Temple and Schur bounds for Fe₄Ni as a 5-site fragment of the face-centred cubic lattice

Sites 1, 2, 3, 5 are Fe³⁺ (s = 5/2); site 4 is Ni²⁺ (s = 1). H = Σ J Sᵢ·Sⱼ over 5 bonds (model values, cm⁻¹):
J = 12 on 2–4, 3–4, 4–5
J = 10 on 1–3, 1–4
Bound E(S), the lowest energy of total spin S, and find the ground state's spin.

Bounds are rounded outwards (lower ones down, upper ones up), and the squared elements w and the terms of Schur's sum are rounded up. Errors and differences come from the printed numbers.

With S(…) summing spins, H is H₀ = 10 S₁·S₃ + 12 S(1,2,3,5)·S₄ plus V = −2 S₁·S₄. If S(1,3), S(1,3,5) and S(1,2,3,5) have spins a, b and c, H₀ has Kambe's levels ε = 5 a(a+1) − 6 c(c+1) + 6 S(S+1) − 99.5. Also −2 S₁·S₄ ≥ −2×(5/2)×1 = −5.

By Weyl, a sector's nth level is at least its nth ε − 5; ρ is this bound for n = 2. Its first Kambe state has ⟨H⟩ = η ≥ E, where each bond of V adds J × projection factors × the dot product of the groups it joins. V's squared elements w to other states follow from 6j symbols, and only nonzero ones are listed. Temple gives E ≥ η − Σw/(ρ − η) if η < ρ. The Schur complement gives E ≥ L if L < ρ and Σ w/(ε − 5 − L) ≤ η − L.

S = 5, 60 multiplets: (a, b, c) = (1, 7/2, 6) at ε = −161.5, (2, 7/2, 6) at −141.5, (2, 9/2, 6) at −141.5, (3, 7/2, 6) at −111.5, …
  η = −161.5 − 2×(1/12)×(−7) = −481/3, between −160.3334 and −160.3333, and ρ = −146.5.
  To (2, 7/2, 6) at −141.5: w = 2²×98/81 < 4.84
  To (2, 9/2, 6) at −141.5: w = 2²×28/81 < 1.383
  To (0, 5/2, 5) at −99.5: w = 2²×2275/792 < 11.49
  To (1, 5/2, 5) at −89.5: w = 2²×325/1848 < 0.7035
  To (1, 7/2, 5) at −89.5: w = 2²×325/11088 < 0.1173
  To (2, 5/2, 5) at −69.5: w = 2²×130/693 < 0.7504
  To (2, 7/2, 5) at −69.5: w = 2²×650/6237 < 0.4169
  To (2, 9/2, 5) at −69.5: w = 2²×10/891 < 0.0449
  Temple: E ≥ −160.3334 − 19.746/13.8333 ≥ −161.761.
  Schur: L = −160.993 works, as 4.84/14.493 + 1.383/14.493 + 11.49/56.493 + 0.7035/66.493 + 0.1173/66.493 + 0.7504/86.493 + 0.4169/86.493 + 0.0449/86.493 ≤ 0.334 + 0.0955 + 0.2034 + 0.0106 + 0.0018 + 0.0087 + 0.0049 + 0.0006 = 0.6595 ≤ 0.6596.

S = 4, 69 multiplets: (a, b, c) = (0, 5/2, 5) at ε = −159.5, (1, 5/2, 5) at −149.5, (1, 7/2, 5) at −149.5, (2, 5/2, 5) at −129.5, …
  η = −159.5 + 0 = −159.5, and ρ = −154.5.
  To (1, 5/2, 5) at −149.5: w = 2²×3 = 12
  To (1, 7/2, 5) at −149.5: w = 2²×1/2 = 2
  To (1, 3/2, 4) at −89.5: w = 2²×154/81 < 7.605
  To (1, 5/2, 4) at −89.5: w = 2²×11/27 < 1.63
  To (1, 7/2, 4) at −89.5: w = 2²×2/81 < 0.09877
  Temple: E ≥ −159.5 − 23.33377/5 ≥ −164.167.
  Schur: L = −161.609 works, as 12/7.109 + 2/7.109 + 7.605/67.109 + 1.63/67.109 + 0.09877/67.109 ≤ 1.6881 + 0.2814 + 0.1134 + 0.0243 + 0.0015 = 2.1087 ≤ 2.109.

Diagonalization certifies −160.85227 ≤ E(5) ≤ −160.85226. Errors from that upper end, relative to η − E ≈ −160.3333 + 160.85226 = 0.51896, with Schur and Ritz keeping the lowest Kambe states exactly:
  Weyl: ≥ −166.5 (1088%)
  Temple: ≥ −161.761 (175%)
  1 state: ≥ −160.993 (27%), ≤ −160.3333 (100%)
  3 states: ≥ −160.870 (3.4%), ≤ −160.634 (42%)
  6 states: ≥ −160.870 (3.4%), ≤ −160.636 (42%)
  9 states: ≥ −160.85272 (0.089%), ≤ −160.8433 (1.7%)
  16 states: ≥ −160.85229 (<0.01%), ≤ −160.85186 (0.077%)
With the true second level, about −140.08, in place of ρ, Temple's formula would give −160.3333 − 19.746/20.2533 ≈ −161.308, an error of 88%.

For other spins Weyl gives E(6) ≥ −158.5 from (2, 9/2, 7), E(3) ≥ −152.5 from (0, 5/2, 4), E(2) ≥ −140.5 from (0, 5/2, 3), and no less for the rest. That leaves S = 4 and 5 open. With every sector diagonalized, E(5) ≤ −160.85226 and any other spin has E ≥ −160.8511, so 5 is lowest, by at least 0.00116 cm⁻¹.